The dipole moment μ_z of fulminate from density matrices under an energy cap

Fulminate, CNO⁻, is linear, in the order C–N–O along z. It has C–N = 1.19 Å and N–O = 1.25 Å. Ĥ is the Coulomb Hamiltonian of 10 electrons (12 more are frozen) in 9 orbitals: 1π⁴ 7σ² 2π⁴ of Hartree–Fock (RHF) in aug-cc-pVDZ, and the 4 virtual combinations closest to the STO-3G space. Its rounded integrals define a finite-basis problem, not the continuum one. Energies are in mEh, with totals counted from E(RHF) = −167.115 Eh. The Fock levels are 1π −391 (48% on N), 7σ −250 (94% on C), 2π −146 (51% on O), 3π 547 (57% on C), 8σ 782 and 9σ 1409 (47% on C). Percentages are uncertified weights of orbitals on atoms and, below, of vectors in excitations i → a of the RHF determinant (only the largest are listed).

ψ is the lowest of 1386 ¹A₁ states (in C₂v), and A is the dipole moment μ_z, Σqz over all charges q, about the centre of nuclear charge (in D). Operators are projected on these states. Enclose ⟨A⟩ in ψ by semidefinite programs over the 504 elements of the one- and two-electron density matrices, given the electron number N, the spin S and an upper bound U on the energy. Bounds are rounded outwards. Widths are taken from the printed bounds; other table entries, intermediate steps and diagnostics use unrounded values.

The one-electron matrix of A has the rounded eigenvalues −5.3 (×2), −2.96, 0.76 (×2), 3.72, 6.29 (×2), 8.63, and the frozen electrons add −7.20. Filling the unrounded ones from either end with 5 pairs gives A₋ = −31.3 ≤ A ≤ A₊ = 44.2. Shell by shell, RHF gives −7.195 (frozen electrons) − 4×1.407 (1π) + 2×7.911 (7σ) − 4×0.504 (2π) ≈ 0.98. Every state has ⟨O†O⟩ ≥ 0 for O ~ aa (D), a†a† (Q) and a†a (G), and ⟨O†O + OO†⟩ ≥ 0 for aaa (T1) and a†aa (T2). For O ~ a†a that keep its spin and spatial symmetry, the eigenstate ψ also obeys 9 Brillouin equations ⟨[Ĥ, O]⟩ = 0 (B) and, being the lowest, stability, ⟨[O†, [Ĥ, O]]⟩ ≥ 0 (St). So ⟨A⟩ lies between the extremes of A over all density matrices that pass these tests and have ⟨Ĥ⟩ ≤ U; no gap is needed. With U = −93.49, from full CI, verified dual solutions give these intervals, whose widths are in units of 0.326, the distance from RHF's 0.984 to the uncertified true 1.310:
conditions | largest block | seconds | energy ≥ | ⟨A⟩ | width
D and occupations ≤ 2 | 18 | 0.23 | −5982 | [−29.5, 32.6] | 190
DQ | 18 | 0.26 | −991 | [−10.0, 16.3] | 81
DQG | 27 | 0.52 | −107 | [−0.3, 3.2] | 11
DQG + B | 27 | 0.48 | −107 | [0.8, 2.2] | 4.3
DQG + T1 + T2 | 189 | 17 | −94.6 | [0.84, 1.81] | 3.0
DQG + T1 + T2 + B | 189 | 19 | −94.6 | [1.17, 1.50] | 1.0

B removes 60% of the DQG width. It cannot raise the energy bound, since the relaxed set is closed under orbital rotations. T1 and T2 take the distance from that bound to U from 13.51 to 1.11, for which a square-root law predicts a width of 3.5×√(1.11/13.51) ≈ 1.0; it is 0.97. Keeping occupations between 0 and 2, DQG + B gives [0.6, 2.3] without D, [0.6, 2.9] without Q and [−7.1, 14.9] without G.

On states of this N and S, with the squares O†O sorted by O's spin, the DQG certificates read, with rounded multipliers, A + 0.3 ⪰ 0.0621(U − Ĥ) + squares, whose mean in ψ includes 68% from singlet G, 10% from singlet Q and 8.0% from triplet G; and 3.2 − A ⪰ 0.0677(U − Ĥ) + squares, whose mean in ψ includes 70% from singlet G, 9.8% from singlet Q and 9.2% from triplet G. DQG's extreme one-electron density matrices (uncertified) differ most in:
element | of A | at the minimum | in ψ | at the maximum
2π–3π | 3.36 | −0.064 | 0.031 | 0.139
7σ–8σ | 1.63 | −0.101 | −0.048 | −0.026
1π–3π | 0.4 | 0.003 | −0.005 | −0.036
2π (one orbital) | −0.5 | 1.954 | 1.957 | 1.931
The minimum has |⟨[Ĥ, O]⟩| = 190 for the rotation of 2π into 3π, and a violated doublet T2 condition, led by a†(7σ) a(7σ) a(3π). The maximum has |⟨[Ĥ, O]⟩| = 200 for the rotation of 2π into 3π, and a violated doublet T2 condition, led by a†(1π) a(3π) a(2π).

Looser caps give these intervals, beside the extremes over genuine states under the same cap:
cap U | all ¹A₁ states (uncertified) | DQG | DQG + B | DQG + B + St
none | – | [A₋, 44.2] | [−29.0, 43.3] | [−12.4, 22.5]
0 (RHF) | [−2.9, 6.1] | [−3.2, 6.5] | [−0.4, 3.9] | [−0.4, 3.9]
−87.5 (CISD) | [0.2, 2.5] | [−0.6, 3.6] | [0.7, 2.3] | [0.7, 2.3]
−93.49 (full CI) | [1.268, 1.353] | [−0.3, 3.2] | [0.8, 2.2] | [0.8, 2.2]

Under the RHF and CISD caps, DQG + B gives a narrower interval than perfect knowledge of which density matrices belong to states would. With no cap, B and St leave 46% of DQG's interval, and B alone 96%. The RHF value, 0.984, is first excluded by DQG + T1 + T2 + B, and that proves that correlation in this space raises ⟨A⟩ by 0.18 to 0.52 D. ⟨A⟩ is positive, as DQG + B is the first to prove.